Size consistency of a 2-RDM bound: two Fe–H σ bonds of FeH₄ with its Fe–H2, Fe–H3, Fe–H4 and Fe–H5 bonds stretched to 3.95 Å, far from 4 electrons in 4 orbitals of 1,4-cyclohexadiene with its C6–H13 and C6–H14 bonds stretched to 2.25 Å

A. FeH₄, tetrahedral at the metal, with its Fe–H2, Fe–H3, Fe–H4 and Fe–H5 bonds stretched from 1.60 to 3.95 Å. We keep 4 electrons in 4 localized RHF/def2-SVP orbitals, and freeze the other 26. Filled in the mean field: 1 = σ(Fe–H4), 2 = σ(Fe–H5). Empty: 3 = σ*(Fe–H4), 4 = σ*(Fe–H5).

B. 1,4-cyclohexadiene (C₆H₈, SMILES C1=CCC=CC1, with its heavy atoms numbered from the left), with its C6–H13 and C6–H14 bonds stretched from 1.10 to 2.25 Å. We keep 4 electrons in 4 delocalized RHF/6-31G orbitals, named by their main parts, and freeze the other 40. Filled in the mean field: 5 = σ(C6–H13) + σ(C6–H14), 6 = σ(C6–H13) − σ(C6–H14). Empty: 7 = σ*(H13–C6–H14), 8 = σ*(C6–H14).

H = Σ h_pq E_pq + ½ Σ (pq|rs)(E_pq E_rs − δ_qr E_ps), where E_pq = a_p†a_q + b_p†b_q, and a and b annihilate up and down electrons. Our bounds are for this finite model, defined by these rounded integrals, with h_pq = h_qp, (pq|rs) = (qp|rs) = (rs|pq) and all others zero. All energies are in millihartree.
h11 = −1011, h22 = −1011, h33 = −1069, h44 = −1069, h55 = −1360, h66 = −1187, h77 = −1156, h88 = −1081, h12 = 27, h13 = −163, h14 = 35, h23 = 35, h24 = −163, h34 = 49, h57 = 151, h58 = −10, h67 = 4, h68 = 96, h78 = −1
(11|11) = 355, (11|22) = 183, (11|33) = 366, (11|44) = 227, (22|22) = 355, (22|33) = 227, (22|44) = 366, (33|33) = 410, (33|44) = 288, (44|44) = 410, (55|55) = 399, (55|66) = 323, (55|77) = 386, (55|88) = 374, (66|66) = 319, (66|77) = 335, (66|88) = 321, (77|77) = 402, (77|88) = 369, (88|88) = 450
(12|12) = 7, (13|13) = 219, (14|14) = 10, (23|23) = 10, (24|24) = 219, (34|34) = 15, (56|56) = 87, (57|57) = 128, (58|58) = 36, (67|67) = 93, (68|68) = 85, (78|78) = 65
(11|12) = −14, (11|13) = −27, (11|14) = −14, (11|23) = −22, (11|24) = 99, (11|34) = −21, (22|12) = −14, (22|13) = 99, (22|14) = −22, (22|23) = −14, (22|24) = −27, (22|34) = −21, (33|12) = −24, (33|13) = 41, (33|14) = −26, (33|23) = −31, (33|24) = 139, (33|34) = −33, (44|12) = −24, (44|13) = 139, (44|14) = −31, (44|23) = −26, (44|24) = 41, (44|34) = −33, (55|57) = −85, (55|58) = 5, (55|67) = −2, (55|68) = −41, (55|78) = −1, (66|57) = 4, (66|67) = 1, (66|68) = 4, (66|78) = −1, (77|56) = 10, (77|57) = −49, (77|58) = 6, (77|67) = 9, (77|68) = −13, (77|78) = 7, (88|56) = −7, (88|57) = −93, (88|58) = 4, (88|67) = −11, (88|68) = −89, (88|78) = −3
(12|13) = −22, (12|14) = 8, (12|23) = 8, (12|24) = −22, (12|34) = 10, (13|14) = −24, (13|23) = −21, (13|24) = 92, (13|34) = −25, (14|23) = 10, (14|24) = −21, (14|34) = 12, (23|24) = −24, (23|34) = 12, (24|34) = −25, (56|57) = 2, (56|58) = 17, (56|67) = 73, (56|68) = −4, (56|78) = 71, (57|58) = −5, (57|67) = 9, (57|68) = 87, (58|67) = 45, (58|68) = −7, (58|78) = 12, (67|78) = 60, (68|78) = −7

A and B are so far apart that they don't interact, but we treat them as one system, with one electron added, so N = 9. Does the error of a lower bound add over the two, and how cheaply can we bound the energy E of the lowest doublet to within 1, using no density matrix that covers a whole molecule? The variational 2-RDM (two-electron reduced density matrix) lower bound, or bootstrap, is a semidefinite program. Its unknowns are the one- and two-body moments (expectation values), and it minimizes ⟨H⟩ under conditions that the true state meets. The moments that it finds, the minimizer, need not be those of any state. They can be taken real, and averaged over spin rotations, the changes of orbitals' signs that leave H unchanged and a common phase of A's orbitals. For an open shell, averaging over rotations makes the program smaller but the bound weaker. We start with the sum rules ⟨N⟩ = 9, ⟨E_pq N⟩ = 9⟨E_pq⟩ and ⟨S²⟩ = ¾, and with ⟨O†O⟩ ≥ 0 for every O that removes two electrons (the P condition), adds two (Q) or moves one (G). At each step we try further conditions, going on to larger ones, up to a limit, if none gains much. We shortlist them by their results, and from that list keep the cheapest that meets the target, or else the cheapest that gains at least three quarters as much as the best.

For orbital 1, say, α1 = a1†a1, β1 = b1†b1, α1′ = 1 − α1, n1 = E11, m1 = 2 − n1, q1 = n1 − 1, S1 is its spin, and z1, s1 and d1 project on zero, single and double occupation. A configuration lists the number of electrons in each orbital. The upper bound comes from a trial state, here the lowest doublet eigenvector, at −6299.84. Its main configurations, with their weights rounded down, are 22102200 18.8%, 22012200 18.8%, 21112200 11.2%, 12112200 11.2%, 02212200 5.3%, 20122200 5.3%. Numbers are computed in floating point unless they are called proved. Proved bounds are rounded outwards. Unproved energies and gains can be off by 1 in their last digit, as we round them so that they add up. Working uses the printed numbers, an expectation value given without working uses the unrounded moments, and a 0 may be a small number rounded.

The best way to share the electrons is A with 5 electrons and spin ½, at −2934.21, and B with 4 electrons and spin 0, at −3365.63. On each alone, P, Q and G leave gaps of 9.49 and 3.03, which add up to 12.52. H has no terms that link A and B, so equally good minimizers can differ in the moments that do, and a difference or violation there may cost no energy.

Step 1. P, Q and G give −6345.10, which leaves a gap of 45.26. We show a few of the moments, rounded, in units of 10⁻³. We mostly pick ones that differ a lot from the trial state's, or that a test below depends on.
moment | meaning | trial state | minimizer
n7 | electrons in σ*(H13–C6–H14) of B | 256 | 549
q3 | excess electrons in σ*(Fe–H4) of A | −108 | −239
q4 | excess electrons in σ*(Fe–H5) of A | −108 | −239
m5n7 | holes in orbital 5 times electrons in σ*(H13–C6–H14) of B | 281 | 343
m6n8 | holes in orbital 6 times electrons in σ*(C6–H14) of B | 182 | 232
E31E42 | electrons from σ(Fe–H4) of A to σ*(Fe–H4) of A and from σ(Fe–H5) of A to σ*(Fe–H5) of A | −105 | −382
E41E32 | electrons from σ(Fe–H4) of A to σ*(Fe–H5) of A and from σ(Fe–H5) of A to σ*(Fe–H4) of A | −175 | 102
Against the trial state, the minimizer changes the terms of H that move no electrons by −4.6. Among the others, it saves most on moving two electrons from σ(Fe–H4) of A and σ(Fe–H5) of A to σ*(Fe–H4) of A and σ*(Fe–H5) of A (−45.4), then a pair from σ(Fe–H4) of A to σ*(Fe–H4) of A (−41.2), then a pair from σ(Fe–H5) of A to σ*(Fe–H5) of A (−41.2).

From the trial state to the minimizer, A's mean number of electrons goes 5.0000 → 4.6697, its variance 0.0000 → 0.0173 and its squared spin 0.7500 → 0.5383. A's energy changes by −47.297, and B's by +2.033.

At each step we separately build a bound on each molecule's own energy, and may reserve a numbered test for one of them, even if other kinds of test promise more. To find the other numbered tests, we scan thousands of simple inequalities at the minimizer, and pick a few that it breaks, favouring short ones with a large estimated gain. For contrast, we sometimes add one that it meets.

(1) X = n7 + n8 − m5 − m6, the electrons in molecule B less 4, takes integer values, so X² ≥ X.
⟨X⟩ = ⟨n7 + n8 − m5 − m6⟩ = 549 + 153 − 189 − 183 = 330
⟨X²⟩ = ⟨m5 + m6 + n7 + n8 + 2 z5 + 2 z6 + 2 d7 + 2 d8 + 2 m5m6 − 2 m5n7 − 2 m5n8 − 2 m6n7 − 2 m6n8 + 2 n7n8⟩ = 189 + 183 + 549 + 153 + 2(55) + 2(53) + 2(45) + 2(59) + 2(135) − 2(343) − 2(140) − 2(212) − 2(232) + 2(106) = 126
⟨½X(X − 1)⟩ = ½(126) − ½(330) = −102, which is impossible. The trial state gives 0.

(2) X = α4 + β4 − α2′ takes integer values, so X(X − 1) ≥ 0.
⟨½X(X − 1)⟩ = ⟨α2′ − α2′α4 − α2′β4 + α4β4⟩ = 213 − 187 − 199 + 105 = −68, which is impossible. The trial state gives 34.

(3) Let F be the part of H on molecule A.
Diagonalizing it for each number of electrons and spin that can occur there, and rounding down to eighths, shows that F is at least: (0, 0) 0, (1, ½) −1280, (2, 0) −2013.875, (2, 1) −2015.25, (3, ½) −2663.875, (3, 3/2) −2665.75, (4, 0) −2983.75, (4, 1) −2983.625, (4, 2) −2983, (5, ½) −2934.25, (5, 3/2) −2921.5, (6, 0) −2722.875, (6, 1) −2766.125, (7, ½) −2314.625, (8, 0) −1122.
With X = n1 + n2 + n3 + n4 − 5, it follows that F ≥ L = −2934.25 + 50 X. This is a subsystem constraint.
As plain numbers, the minimizer has ⟨F⟩ = −2981.51 and ⟨X⟩ = −0.3303, so ⟨F − L⟩ = −2981.51 + 2934.25 − 50(−0.3303) = −30.745, which is impossible. The trial state gives 0.04.

Erdahl's T1 condition is ⟨O†O + OO†⟩ ≥ 0 for any sum O of products of three annihilators. The three-body terms cancel. T2 is like T1, but for products of a creator followed by two annihilators. T2′ extends T2 by letting each of its two squares add its own single annihilators, on any of the same orbitals, to O. Braces limit O to some orbitals. Three sets in braces give the orbitals for each of O's three factors. Doublet or quartet limits O to that spin. We can ask that a few orbitals have a positive reduced density matrix, with only the electron numbers and spins that the other orbitals can complete. Its higher moments are new unknowns, shared with any other condition on those orbitals.
A condition's cost is its number of Lagrange multipliers: one for an equation or inequality, and r(r + 1)/2 for each spin block with r rows, which makes 6304 for P, Q and G. Its least eigenvalue is that of its matrix at the current minimizer, in the moments' units, with a row for each distinct product of operators. Its gain is the rise in the bound when we add it and solve again. A density matrix has a row for each allowed state. Higher moments are chosen to make the least eigenvalue as large as possible, even where kept conditions share them.
We usually include T1 or T2 on one whole molecule, drawn at random. To search for good orbitals for another condition, we estimate the gains of many choices, solve with up to three of the most promising, and list the best. Other candidates may just take the orbitals of a numbered test. In all we solve with 15 conditions, and list 10.
condition | cost | least eigenvalue | gain
(3) alone | 1 | – | 28.59
(1) alone | 1 | – | 22.85
density matrix of {2,4} | 15 | −17 | 2.50
(2) for every choice of orbitals | 56 | – | 4.32
T1 on {3,4}{3,4}{1,2,4} | 58 | −95 | 5.07
T1 on {5,6,7,8} | 220 | −46 | 18.64
doublet T2 on {1,2,3,4}†{1,3}{2,3} | 406 | −75 | 3.02
T2 on {1,2,3,4}†{1,3}{2,3} | 484 | −75 | 3.26
T2′ on {1,2,4} | 606 | −30 | 1.19
T2′ on {1,2,3}†{2,3}{1,2,3,4} | 1110 | −95 | 4.29
We keep (3) alone, and the gap falls to 16.67.

Step 2.
moment | meaning | trial state | minimizer
d8 | σ*(C6–H14) of B doubly occupied | 27 | 53
m1 | holes in σ(Fe–H4) of A | 392 | 606
n7 | electrons in σ*(H13–C6–H14) of B | 256 | 467
m5n7 | holes in orbital 5 times electrons in σ*(H13–C6–H14) of B | 281 | 356
E41E32 | electrons from σ(Fe–H4) of A to σ*(Fe–H5) of A and from σ(Fe–H5) of A to σ*(Fe–H4) of A | −175 | −55

A's mean number of electrons goes 5.0000 → 4.7749, its variance 0.0000 → 0.0108 and its squared spin 0.7500 → 0.8907. A's energy changes by −11.2935, and B's by −5.3724.

(4) W = 2 S7·S8 + S6·S8 vanishes unless σ*(C6–H14) of B has an unpaired electron. If only orbital 7 has one too, W ≥ −3/2, and if only 6 has, W ≥ −¾. If both have, W is ¾ in the quartet and −¾ ± ½√3 in the doublets. So, rounding down, W ≥ −(13/8) s8.
⟨(13/8) s8 + 2 S7·S8 + S6·S8⟩ = (13/8)(47) + 2(−71) + (−33) ≈ −99, which is impossible. The trial state gives 11.1.

(5) Let T = S6 + S7 + S8, the spin of orbital 6, σ*(H13–C6–H14) of B and σ*(C6–H14) of B, and X = s7 − s6 − s8. If just 7 is singly occupied, X = 1 and a spin is left over, so T² ≥ ¾. Otherwise X ≤ 0. So T² ≥ ¾X.
⟨T² − ¾X⟩ = ⟨(3/2) s6 + (3/2) s8 + 2 S6·S7 + 2 S6·S8 + 2 S7·S8⟩ = (3/2)(83) + (3/2)(47) + 2(19) + 2(−33) + 2(−71) = 25, so it holds. The trial state gives 130.

(6) X = α7 + β7 + α8 − α5′ − α6′ takes integer values, so X(X − 1) ≥ 0.
⟨½X(X − 1)⟩ = ⟨α5′ + α6′ + α5′α6′ − α5′α7 − α5′β7 − α5′α8 − α6′α7 − α6′β7 − α6′α8 + α7β7 + α7α8 + β7α8⟩ = 99 + 98 + 23 − 91 − 87 − 29 − 51 − 63 − 71 + 56 + 3 + 51 = −62, which is impossible. The trial state gives 0.

We solve with 14 conditions, and list 10.
condition | cost | least eigenvalue | gain
(6) alone | 1 | – | 5.45
(1) alone | 1 | – | 10.28
T2′ on {7,8} | 81 | −24 | 0.29
density matrix of {6,7,8} | 105 | −2.0 | 1.13
T1 on {1,2,3,4} | 220 | −36 | 0.00
(4) for every choice of orbitals | 336 | – | 0.44
T2 on {5,6,8}†{5,6}{7,8} | 378 | −25 | 2.00
density matrix of {2,6,7,8} | 944 | −0.51 | 1.13
T2′ on {5,6,8}†{5,6}{6,7,8} | 981 | −27 | 3.11
doublet T2 on {5,6,8}†{6,7,8}{5,6,7,8} | 1035 | −27 | 3.25
We keep (1) alone, and the gap falls to 6.39.

Step 3. The unit is now 10⁻⁴.
moment | meaning | trial state | minimizer
m5m6 | holes in orbital 5 times holes in orbital 6 | 1085 | 2088
m5n7 | holes in orbital 5 times electrons in σ*(H13–C6–H14) of B | 2810 | 3768
S1·S2 | spin correlation of σ(Fe–H4) of A and σ(Fe–H5) of A | −134 | −570
E31E42 | electrons from σ(Fe–H4) of A to σ*(Fe–H4) of A and from σ(Fe–H5) of A to σ*(Fe–H5) of A | −1050 | −2674
E75E86 | electrons from orbital 5 to σ*(H13–C6–H14) of B and from orbital 6 to σ*(C6–H14) of B | −3143 | −3493

A's mean number of electrons goes 5.0000 → 4.9714, its variance 0.0000 → 0.0277 and its squared spin 0.7500 → 0.7931. A's energy changes by −1.47, and B's by −4.92.

(7) This tests the amplitude for moving a pair from orbital 6 to σ*(H13–C6–H14) of B with the T2 operators u = b6†a5b7, v = b6†a5b5 and w = a7†a5a6, writing (u,v) for ⟨u†v + vu†⟩.
(u,u) = ⟨α5β6′β7 + α5′β6β7′⟩ = ⟨α5′ − α5′β6′ − α5′β7 + β6′β7⟩ = 1098 − 660 − 917 + 621 = 142
(v,v) = ⟨α5β5β6′ + α5′β5′β6⟩ = ⟨β6′ + α5′β5′ − α5′β6′ − β5′β6′⟩ = 1036 + 779 − 660 − 384 = 771
(w,w) = ⟨α5α6α7′ + α5′α6′α7⟩ = ⟨1 − α5′ − α6′ − α7 + α5′α6′ + α5′α7 + α6′α7⟩ = 10000 − 1098 − 1036 − 1544 + 384 + 967 + 621 = 8294
(u,v) = ⟨−b7†b5α5′ + b7†b5β6′⟩ = −(−133) + 52 = 185
(u,w) = ⟨a7†b7†b6a6⟩ = −1571
(v,w) = ⟨a7†b5†b6a6⟩ = 55
For O = 5u − v + w, (O,O) = 25(142) + 771 + 8294 − 10(185) + 10(−1571) − 2(55) = −5055, which is impossible. The trial state gives 1014. Mixing in 5055/6069 ≈ 83% of the trial state would repair it, so alone it can close at most that much of the gap.

(8) This tests the spins and occupations of orbital 5, σ*(H13–C6–H14) of B and σ*(C6–H14) of B with the T1 operators u = a5a7b8 and v = a5b7a8.
(u,u) = ⟨α5α7β8 + α5′α7′β8′⟩ = ⟨α5′ − α5′α7 − α5′β8 + α7β8⟩ = 1098 − 967 − 403 + 512 = 240
(v,v) = ⟨α5β7α8 + α5′β7′α8′⟩ = ⟨α5′ − α5′β7 − α5′α8 + β7α8⟩ = 1098 − 917 − 322 + 512 = 371
(u,v) = ⟨−a7†b8†b7a8⟩ = −503
For O = u + v, (O,O) = 240 + 371 + 2(−503) = −395, which is impossible. The trial state gives 16.8.

(9) Let F be the part of H on molecule B.
Diagonalizing it for each number of electrons and spin that can occur there shows that F is at least: (0, 0) 0, (1, ½) −1440.5, (2, 0) −2376.125, (2, 1) −2345.125, (3, ½) −3035.875, (3, 3/2) −2971.625, (4, 0) −3365.75, (4, 1) −3282.875, (4, 2) −3170, (5, ½) −3236, (5, 3/2) −3072, (6, 0) −2769.375, (6, 1) −2786.75, (7, ½) −1921.375, (8, 0) −554.
With X = n5 + n6 + n7 + n8 − 4 and T = S5 + S6 + S7 + S8, it follows that F ≥ L = −3368.75 − 46 X + 152 X² + 33 T².
As plain numbers, the minimizer has ⟨F⟩ = −3370.55, ⟨X⟩ = 0.0286, ⟨X²⟩ = 0.0286 and ⟨T²⟩ = 0.0218, so ⟨F − L⟩ = −3370.55 + 3368.75 + 46(0.0286) − 152(0.0286) − 33(0.0218) ≈ −5.55, which is impossible. The trial state gives 3.12. So alone it can close at most 5.55/8.67 ≈ 64% of the gap.

We solve with 16 conditions, and list 11.
condition | cost | least eigenvalue | gain
(7) alone | 1 | – | 1.08
(9) alone | 1 | – | 3.23
(8) alone | 1 | – | 1.64
(8) with any coefficients | 3 | −202 | 1.73
T2 on {6,7}†{5}{5,6,7} | 65 | −238 | 1.40
T2′ on {7,8} | 81 | −100 | 0.40
T1 on {5,7}{5,6,7}{5,7,8} | 115 | −291 | 4.50
T1 on {1,2,3,4} | 220 | −394 | 0.00
quartet T2 on {5,6,7,8} | 300 | −203 | 3.28
doublet T2 on {6,7,8}†{5,6,7}{5,6,7} | 378 | −312 | 2.06
T2′ on {5,6,7}†{5,6}{5,6,7,8} | 1110 | −261 | 4.44
The last addition has raised the gain of T2′ on {7,8} from 0.29 to 0.40. We keep T1 on {5,7}{5,6,7}{5,7,8}, and the gap falls to 1.89.

Step 4.
moment | meaning | trial state | minimizer
z6 | orbital 6 empty | 613 | 589
m6n8 | holes in orbital 6 times electrons in σ*(C6–H14) of B | 1820 | 2002
q3q4 | excess electrons in σ*(Fe–H4) of A times excess electrons in σ*(Fe–H5) of A | −29 | 1236
S1·S2 | spin correlation of σ(Fe–H4) of A and σ(Fe–H5) of A | −134 | −583
E31E42 | electrons from σ(Fe–H4) of A to σ*(Fe–H4) of A and from σ(Fe–H5) of A to σ*(Fe–H5) of A | −1050 | −2788
Against the trial state, the minimizer changes the terms of H that move no electrons by +15.57. Among the others, it saves most on moving two electrons from σ(Fe–H4) of A and σ(Fe–H5) of A to σ*(Fe–H4) of A and σ*(Fe–H5) of A (−30.17).

A's mean number of electrons goes 5.0000 → 4.9998, its variance 0.0000 → 0.0002 and its squared spin 0.7500 → 0.7679. A's energy changes by −0.05, and B's by −1.84.

(10) This tests the amplitude for moving a pair from orbital 6 to σ*(H13–C6–H14) of B with the T1 operators u = a6b6a8 and v = a7b7a8.
(u,u) = ⟨α6β6α8 + α6′β6′α8′⟩ = ⟨α8 + α6′β6′ − α6′α8 − β6′α8⟩ = 745 + 589 − 563 − 438 = 333
(v,v) = ⟨α7β7α8 + α7′β7′α8′⟩ = ⟨1 − α7 − β7 − α8 + α7β7 + α7α8 + β7α8⟩ = 10000 − 1288 − 1288 − 745 + 869 + 86 + 478 = 8112
(u,v) = ⟨a7†b7†b6a6⟩ = −1747
For O = 9u + 2v, (O,O) = 81(333) + 4(8112) + 36(−1747) = −3471, which is impossible. The trial state gives 1402.

We solve with 13 conditions, and list 9.
condition | cost | least eigenvalue | gain
(10) with any coefficients | 3 | −41 | 0.09
T1 on {6,7,8} | 37 | −42 | 0.09
T1 on {5,6,7,8} | 220 | −93 | 1.33
density matrix of {4,5,6,7} | 944 | −2.0 | 0.72
T2′ on {5,6,7}†{5,6}{5,6,7,8} | 1110 | −90 | 0.72
doublet T2 on {5,6,7}†{5,6,7,8}{5,6,7,8} | 1176 | −130 | 0.82
quartet T2 on {1,5,6,7,8} | 1275 | −94 | 0.90
T2 on {5,6,7,8}†{6,7}{5,6,7,8} | 1386 | −123 | 1.09
T2 on {1,2,3,4} | 2380 | −257 | 0.00
We keep T1 on {5,6,7,8}, and the gap falls to 0.56.

In place of our additions, the density matrices of {1,2,3,4} and {5,6,7,8} would treat each molecule exactly, cost 1888 and leave 0.00. Since H conserves A's number of electrons, we could also fix it with further sum rules, and take the least of the bounds for all possible numbers. For those nearest the trial state's, P, Q and G alone then give −6228.02 for 4, −6312.97 for 5 and −5807.39 for 6.

Our four additions cost 337, and meet the target. Leaving out each addition in turn would lose 13.67, 1.34, 0.00 and 1.33. So T1 on {5,7}{5,6,7}{5,7,8}, the costliest that the target can spare, could now be dropped, which would save 115 and leave a gap of 0.56. For comparison, P, Q and G would leave 14.00 with all of T1 at a cost of 15792, or 24.97 with all of T2′ at a cost of 164856.

For the member of the multiplet with Sz = S, which S₊ annihilates, instead of the average over rotations, P, Q and G alone would cost 18200 and leave an energy gap of 41.24.

For the conditions that we kept, the Lagrange multipliers write H as a constant plus terms with nonnegative expectation values (a sum-of-squares certificate, too long to print). Rounding them and the trial state, checking in exact arithmetic and rounding the result outwards proves −6300.40 ≤ E ≤ −6299.84.
Evaluating the certificate in the trial state shows where the remaining gap is, rounded so as to add up: 0.02 in P, 0.11 in Q, 0.30 in G, 0.04 in (3) and 0.09 in T1 on {5,6,7,8}. The other conditions have under 0.01 each.